Building Bazley's bound for ¹Σ⁺, ³Σ⁺ and ³Π in BH₃⁶⁺ (line with spacings R, 3R/2 and R, R = 1.25 bohr)

Two electrons move in the continuum around fixed nuclei: B, H(1), H(2) and H(3) lie on a line in that order, with spacings R, 3R/2 and R, where R = 1.25. In atomic units Ĥ = h₁ + h₂ + 1/r₁₂, with h = −∇²/2 − 5/r_B − 1/r_H(1) − 1/r_H(2) − 1/r_H(3). Energies omit the nuclear repulsion, 1/1.25 + 5/1.25 + 1/1.875 + 1/3.125 + 5/3.125 + 5/4.375 ≈ 8.396. The point group is C∞v, of whose rotations about the z axis only multiples of 45° are used to sort the states. In each of the sectors ¹Σ⁺ (totally symmetric), ³Σ⁺ and ³Π (transforming like x), the levels are E₀ ≤ E₁ ≤ …, with each multiplet counted once. Which configurations carry the lower bound on E₀?

Bounds are rounded outwards (lower ones down, upper ones up). Gaps and percentages come from the printed numbers.

The states of h below −1.36 are counted by the eigenvalues above 1 of its Birman–Schwinger kernel. Expanding that in 2024 Sturmians, with a bound on the rest, shows that eigenvalue number 34 is at most 0.994, so there are only 33: 11×σ + 7×π + 3×δ + φ. Gaussian orbitals |i⟩ approximate those, and 7×σ + 3×π + δ more, marked °, allow for correlation. Bounds on their residuals prove h ≥ Σ eᵢ|i⟩⟨i| − 1.36(1 − P), where P projects on all 48. These are the main ones used below, with their radius about the centre of charge, their mean inverse distance from each kind of centre (which shows where they sit) and their e:

orbital | √⟨r²⟩ | ⟨1/r_B⟩ | ⟨1/r_H(1)⟩ | ⟨1/r_H(2)⟩ | ⟨1/r_H(3)⟩ | e
1σ | 1.14 | 5.03 | 0.80 | 0.32 | 0.23 | −13.922
2σ | 0.925 | 1.19 | 1.51 | 0.44 | 0.28 | −5.116
1π | 1.44 | 1.28 | 0.74 | 0.32 | 0.23 | −4.384
3σ | 1.91 | 1.30 | 0.54 | 0.27 | 0.20 | −4.135
4σ | 1.9 | 0.53 | 0.73 | 1.07 | 0.59 | −3.395
5σ | 2.3 | 0.61 | 0.83 | 0.74 | 0.70 | −2.813
2π | 1.8 | 0.62 | 0.70 | 0.45 | 0.30 | −2.712
6σ | 2.3 | 0.57 | 0.63 | 0.43 | 0.40 | −2.520
3π | 2.7 | 0.60 | 0.46 | 0.27 | 0.20 | −2.251
7σ | 3.2 | 0.61 | 0.36 | 0.22 | 0.17 | −2.104
4π | 2.7 | 0.41 | 0.44 | 0.55 | 0.45 | −1.997
9σ | 3.0 | 0.44 | 0.49 | 0.41 | 0.44 | −1.786
6π | 4.4 | 0.36 | 0.30 | 0.21 | 0.17 | −1.453
12σ° | 2.6 | 1.06 | 0.59 | 0.27 | 0.20 | −1.194
8π° | 2.5 | 0.99 | 0.53 | 0.29 | 0.22 | −0.819
13σ° | 2.3 | 0.90 | 1.05 | 0.66 | 0.39 | −0.792
14σ° | 2.3 | 0.60 | 0.77 | 1.98 | 0.52 | −0.685
10π° | 1.3 | 3.42 | 0.80 | 0.32 | 0.23 | 5.414
18σ° | 1.2 | 8.10 | 0.82 | 0.32 | 0.23 | 8.781

Without repulsion a configuration has its bare energy, the sum of its e. A state with an electron outside P is only known to lie above −13.922 − 1.36 = −15.282, a ceiling on every bound from these orbitals. Bazley's projection restores part of the repulsion: by Cauchy–Schwarz, 1/r₁₂ is at least the operator that is (Q r₁₂ Q)⁻¹ on a set Q of configurations and 0 elsewhere, so that replacement lowers every level. A bound is set either by an eigenvalue of the matrix inside Q or by something left outside. Q starts from the lowest configuration. Each later step adds the lowest one outside if that holds the bound down, and otherwise the one that gains most at that step. The first few give a certificate: with their bare energies D on a diagonal and a rounded matrix M ≥ Q r₁₂ Q, completing squares in D + M⁻¹ − x leaves as many negative ones as there are eigenvalues below x. That is done with the exact M⁻¹ and shown rounded, without terms under 0.0005, and rounding M and x can leave it a little below the table's row for the same configurations. The conclusions use each table's last row, and not these short certificates.

¹Σ⁺ has 18·19/2 (σ⊗σ) + 10·11/2 (π⊗π) + 4·5/2 (δ⊗δ) + 1·2/2 (φ⊗φ) = 237 configurations. From above, 128 correlated Gaussians give −24.7351, which leaves 3.1089 to recover from bare (1σ)².

added to Q | its bare energy | bound set by | E₀ ≥ | recovered
(1σ)² | −13.922 − 13.922 = −27.844 | Q's matrix | −25.548 | 73.9%
1σ 18σ° | −13.922 + 8.781 = −5.141 | Q's matrix | −25.486 | 75.8%
1σ 3σ | −13.922 − 4.135 = −18.057 | Q's matrix | −25.427 | 77.7%
1σ 2σ | −13.922 − 5.116 = −19.038 | Q's matrix | −25.400 | 78.6%
1σ 7σ | −13.922 − 2.104 = −16.026 | Q's matrix | −25.384 | 79.1%
1σ 12σ° | −13.922 − 1.194 = −15.116 | Q's matrix | −25.353 | 80.1%
(10π°)² | 5.414 + 5.414 = 10.828 | Q's matrix | −25.338 | 80.6%
all 237 |  | Q's matrix | −25.059 | 89.6%

For the first three, with x = −25.432:

rows of M | rows of M⁻¹, to four decimals | diagonal of D + M⁻¹ − x
0.436  −0.079  −0.101 | 2.4285  0.4229  0.2515 | 0.0165
−0.079  0.503  −0.083 | 0.4229  2.0864  0.1936 | 22.3774
−0.101  −0.083  1.115 | 0.2515  0.1936  0.9341 | 8.3091

The quadratic form is about 22.377(v₂ + 0.019v₁ + 0.009v₃)² + 8.307(v₃ + 0.030v₁)² + 0.0011v₁². Outside Q nothing is below 1σ 2σ at −19.038, so E₀ ≥ −25.432, against the table's −25.427.

³Σ⁺ has 18·17/2 (σ⊗σ) + 10·9/2 (π⊗π) + 4·3/2 (δ⊗δ) = 204 configurations. From above, 256 correlated Gaussians give −17.9975, which leaves 1.0405 to recover from bare 1σ 2σ.

added to Q | its bare energy | bound set by | E₀ ≥ | recovered
1σ 2σ | −13.922 − 5.116 = −19.038 | Q's matrix | −18.185 | 82.0%
1σ 4σ | −13.922 − 3.395 = −17.317 | Q's matrix | −18.170 | 83.4%
1σ 6σ | −13.922 − 2.520 = −16.442 | Q's matrix | −18.158 | 84.6%
1σ 5σ | −13.922 − 2.813 = −16.735 | Q's matrix | −18.153 | 85.1%
1σ 9σ | −13.922 − 1.786 = −15.708 | Q's matrix | −18.147 | 85.6%
1σ 13σ° | −13.922 − 0.792 = −14.714 | Q's matrix | −18.140 | 86.3%
1σ 14σ° | −13.922 − 0.685 = −14.607 | Q's matrix | −18.135 | 86.8%
all 204 |  | Q's matrix | −18.087 | 91.4%

For the first three, with x = −18.16:

rows of M | rows of M⁻¹, to four decimals | diagonal of D + M⁻¹ − x
1.173  −0.278  −0.197 | 0.8900  0.1004  0.0816 | 0.0120
−0.278  2.636  −0.210 | 0.1004  0.3933  0.0425 | 1.2363
−0.197  −0.210  2.407 | 0.0816  0.0425  0.4258 | 2.1438

The quadratic form is about 2.144(v₃ + 0.038v₁ + 0.020v₂)² + 1.235(v₂ + 0.080v₁)² + 0.0010v₁². Outside Q nothing is below 1σ 3σ at −18.057, so E₀ ≥ −18.16, against the table's −18.158.

³Π has 18·10 (σ⊗π) + 10·4 (π⊗δ) + 4·1 (δ⊗φ) = 224 configurations. From above, 128 correlated Gaussians give −17.1545, which leaves 1.1515 to recover from bare 1σ 1π.

added to Q | its bare energy | bound set by | E₀ ≥ | recovered
1σ 1π | −13.922 − 4.384 = −18.306 | Q's matrix | −17.354 | 82.7%
1σ 3π | −13.922 − 2.251 = −16.173 | Q's matrix | −17.335 | 84.3%
1σ 8π° | −13.922 − 0.819 = −14.741 | Q's matrix | −17.325 | 85.2%
1σ 2π | −13.922 − 2.712 = −16.634 | Q's matrix | −17.314 | 86.1%
1σ 6π | −13.922 − 1.453 = −15.375 | Q's matrix | −17.306 | 86.8%
1σ 4π | −13.922 − 1.997 = −15.919 | Q's matrix | −17.298 | 87.5%
1σ 10π° | −13.922 + 5.414 = −8.508 | Q's matrix | −17.291 | 88.1%
all 224 |  | Q's matrix | −17.236 | 92.9%

For the first three, with x = −17.326:

rows of M | rows of M⁻¹, to four decimals | diagonal of D + M⁻¹ − x
1.051  −0.249  −0.137 | 0.9925  0.1239  0.0894 | 0.0125
−0.249  2.187  −0.267 | 0.1239  0.4807  0.0769 | 1.6337
−0.137  −0.267  1.891 | 0.0894  0.0769  0.5461 | 3.1311

The quadratic form is about 3.131(v₃ + 0.029v₁ + 0.025v₂)² + 1.632(v₂ + 0.075v₁)² + 0.0009v₁². Outside Q nothing is below 1σ 2π at −16.634, so E₀ ≥ −17.326, against the table's −17.325.

Taking out of the full Q every configuration with an orbital of one symmetry lowers the bounds by:

orbitals | ¹Σ⁺ | ³Σ⁺ | ³Π
σ | 2.785 (to bare (1σ)²) | 0.951 (to bare 1σ 2σ) | 1.070 (to bare 1σ 1π)
π | 0.088 | 0.009 | 1.070 (to bare 1σ 1π)
δ | 0.001 | under 0.001 | 0.011
φ | under 0.001 | unused | under 0.001

The full bounds took 23 s. In the vector that attains each (uncertified), the slack comes from the projected repulsion and from replacing h by e. Those two parts reach from the unrounded bound up to that vector's own true energy, and so need not add up to the gap to the Gaussians' upper bound. That gap is also given relative to the ionization energy (the ion's ground energy, from a separate trial function, less this level's upper bound: −13.851 + 24.735 = 10.884 for ¹Σ⁺, −13.851 + 17.997 = 4.146 for ³Σ⁺, −13.851 + 17.154 = 3.303 for ³Π).

sector | leading weights | true − projected repulsion | ⟨h₁ + h₂⟩ − bare | gap
¹Σ⁺ | (1σ)² 0.992, 1σ 3σ 0.0024, 1σ 2σ 0.0017 | 2.8948 − 2.6878 = 0.2070 | 0.1341 | 0.3239 (3.0%)
³Σ⁺ | 1σ 2σ 0.972, 1σ 4σ 0.014, 1σ 3σ 0.0044 | 0.9002 − 0.8957 = 0.0045 | 0.0868 | 0.0895 (2.2%)
³Π | 1σ 1π 0.968, 1σ 2π 0.013, 1σ 3π 0.011 | 1.0083 − 1.0003 = 0.0080 | 0.0755 | 0.0815 (2.5%)